Spin conditions in density-matrix bounds: H₂BNH, (5e, 5o)

The model geometry is planar Cs, with these bond lengths in Å: B–N 1.34; N–H1 1.00; B–H2 1.22; B–H3 1.21. Angles: H2–B–N 119°, H3–B–N 121°, H1–N–B 168°. Dihedral: H2–B–N–H1 0°. H is the Coulomb Hamiltonian of 5 electrons in the 5 natural orbitals of a ²A′ CASSCF/cc-pVDZ solution, with 5 inner orbitals (5 a′) kept full. This finite model is defined by its integrals in double precision, and its lower bounds say nothing about the continuum.

Orbitals (Cs labels; main atomic weights):
1 (a′): σ(B–H2); H2 1s 45%, B 2p 38%
2 (a″): π(B–N); N 2p 78%, B 2p 21%
3 (a′): N 2p
4 (a″): π*(B–N); B 2p 66%, N 2p 21%, non-valence 13%
5 (a′): σ*(B–H2); H2 1s 44%, B 2p 31%

The determinant Φ with occupations |22100⟩ and unpaired spins up lies at −80.8383 hartree. E is H's lowest doublet eigenvalue, in millihartree (mEh) from there, and −E will be called the correlation energy. How much does each way of imposing the spin tighten the lower bound, and can the bounds order the doublet and the quartet of this H?

Energy bounds are rounded outwards (lower ones down, upper ones up). The gaps and percentages that follow come from the printed numbers.

⟨H⟩ is linear in the one- and two-electron density matrices (the moments), so its minimum under conditions that every state obeys is a lower bound, here certified in interval arithmetic. The minimizing moments are called the optimum. With annihilators a, occupations n = a†a and their total N, ⟨B†B⟩ ≥ 0 for any linear combination B of monomials aa (D), a†a† (Q) or a†a (G). For aaa (T1) or a†aa (T2), the three-electron terms cancel in ⟨B†B + BB†⟩ ≥ 0. T2′ is ⟨B†B + CC†⟩ ≥ 0, where C is of type a†aa and B adds single annihilators to it.

Full CI (39 ²A′ functions) gives a state Ψ with the leading weights |22100⟩ 0.969, |20120⟩ 0.014, |02102⟩ 0.0060, |11210⟩ 0.0031, |12101⟩ 0.0026, |21110⟩ 0.0024 and occupations 1.979, 1.964, 1.002, 0.036, 0.018. Ψ proves E ≤ −37.454 and is numerically exact, so a lower bound's gap to that is its own slack. The lowest quartet (⁴A′, led by |21110⟩ 0.986, |01112⟩ 0.0063) is at most 325.537 and the lowest sextet (⁶A′, led by |11111⟩ 1.00) is at most 950.1.

With only ⟨X(N − 5)⟩ = 0, for X = 1 or a†a, every spin is admitted. ⟨X(S_z − 1/2)⟩ = 0 admits every S ≥ 1/2. ⟨S²⟩ = 3/4 can also be put on spin-averaged moments. One can also fix ⟨S²⟩ together with any S_z of the doublet. In the top component, S_z = 1/2, which is Ψ's and has 3 ↑ and 2 ↓ electrons, ⟨S₋S₊⟩ = 3/4 − 1/2×3/2 = 0, so ⟨XS₊⟩ = 0 as well.

Lower bounds on E, with gaps over the correlation energy:
imposed | moments | DQG | DQG+T1 | DQG+T1+T2′ | seconds | ⟨S²⟩ at DQG
no spin | 106 | −45.75 (22%) | −39.430 (5.3%) | −37.755 (0.80%) | 0.03/0.04/0.2 | 0.70
S², averaged | 106 | −44.85 (20%) | −39.321 (5.0%) | −37.755 (0.80%) | 0.03/0.04/0.1 | 0.75
S_z = 1/2 alone | 249 | −39.48 (5.4%) | −37.762 (0.82%) | −37.474 (0.053%) | 0.07/0.1/0.6 | 0.75
S², S_z = 1/2, S₊ | 249 | −39.389 (5.2%) | −37.709 (0.68%) | −37.471 (0.045%) | 0.06/0.1/0.6 | 0.75

The top component closes 74% of the averaged DQG gap.

Even in the top component, the DQG optimum violates T1, for example on orbitals 1 [σ(B–H2)], 2 [π(B–N)], 3 [N 2p], 4 [π*(B–N)] and 5 [σ*(B–H2)]. Take B₁ = a₅↑a₃↓a₂↑ and B₂ = a₅↑a₄↑a₁↓ (braces are anticommutators).
rounded mean of | Ψ | DQG
{B₁†, B₁} = n₂↑n₃↓n₅↑ + (1−n₂↑)(1−n₃↓)(1−n₅↑) = 1 − n₂↑ − n₃↓ − n₅↑ + n₂↑n₃↓ + n₂↑n₅↑ + n₃↓n₅↑ | 0.0174 | 0.0178
{B₂†, B₂} = n₁↓n₄↑n₅↑ + (1−n₁↓)(1−n₄↑)(1−n₅↑) | 0.0023 | 0.0009
{B₁†, B₂} = [n₅↑ + (1−n₅↑)]a†₂↑a†₃↓a₄↑a₁↓ = a†₂↑a†₃↓a₄↑a₁↓ | −0.0052 | −0.0066
In the last column the cross term's size exceeds the Cauchy–Schwarz limit √(0.0178×0.0009) = 0.0040. For B = B₁ + 2B₂, ⟨B†B + BB†⟩ = 0.0178 + 4×0.0009 − 4×0.0066 = −0.0050, against 0.0058 in Ψ. Alone, this 2×2 block gives E ≥ −39.357, closing 1.7% of the gap.

There too, the DQG optimum violates T2, for example on orbitals 1 [σ(B–H2)], 2 [π(B–N)], 3 [N 2p], 4 [π*(B–N)] and 5 [σ*(B–H2)]. Take B₁ = a†₄↑a₅↑a₃↓ and B₂ = a†₂↑a₅↑a₁↓.
rounded mean of | Ψ | DQG
{B₁†, B₁} = n₃↓(1−n₄↑)n₅↑ + (1−n₃↓)n₄↑(1−n₅↑) = n₄↑ − n₃↓n₄↑ + n₃↓n₅↑ − n₄↑n₅↑ | 0.0176 | 0.0166
{B₂†, B₂} = n₁↓(1−n₂↑)n₅↑ + (1−n₁↓)n₂↑(1−n₅↑) | 0.0025 | 0.0002
{B₁†, B₂} = [n₅↑ + (1−n₅↑)]a†₂↑a†₃↓a₄↑a₁↓ = a†₂↑a†₃↓a₄↑a₁↓ | −0.0052 | −0.0066
In the last column the cross term's size exceeds the Cauchy–Schwarz limit √(0.0166×0.0002) = 0.0018. For B = B₁ + 2B₂, ⟨B†B + BB†⟩ = 0.0166 + 4×0.0002 − 4×0.0066 = −0.0090, against 0.0068 in Ψ. Alone, this 2×2 block gives E ≥ −39.314, closing 3.9% of the gap.

With averaged moments, the DQG optimum violates T1, for example on orbitals 1 [σ(B–H2)], 3 [N 2p] and 5 [σ*(B–H2)]. For B = a₅↑a₃↑a₁↑, {B†, B} = n₁↑n₃↑n₅↑ + (1−n₁↑)(1−n₃↑)(1−n₅↑) = 1 − n₁↑ − n₃↑ − n₅↑ + n₁↑n₃↑ + n₁↑n₅↑ + n₃↑n₅↑ has the rounded mean 0.000 in the averaged Ψ, but −0.002 in that optimum.

The quartet is bounded with averaged moments and ⟨S²⟩ = 15/4. With the top component's bounds and the two trial energies, that encloses its height above the doublet.
conditions | quartet ≥ | at least | at most
DQG | 313.23 | 313.23 − (−37.454) = 350.684 | 325.537 − (−39.389) = 364.926
DQG+T1 | 323.01 | 323.01 − (−37.454) = 360.464 | 325.537 − (−37.709) = 363.246
DQG+T1+T2′ | 323.874 | 323.874 − (−37.454) = 361.328 | 325.537 − (−37.471) = 363.008
DQG proves that the doublet is the lower of the two in these orbitals, and the last rung pins the splitting to a width of 1.680, or 0.46% of the trial energies' difference.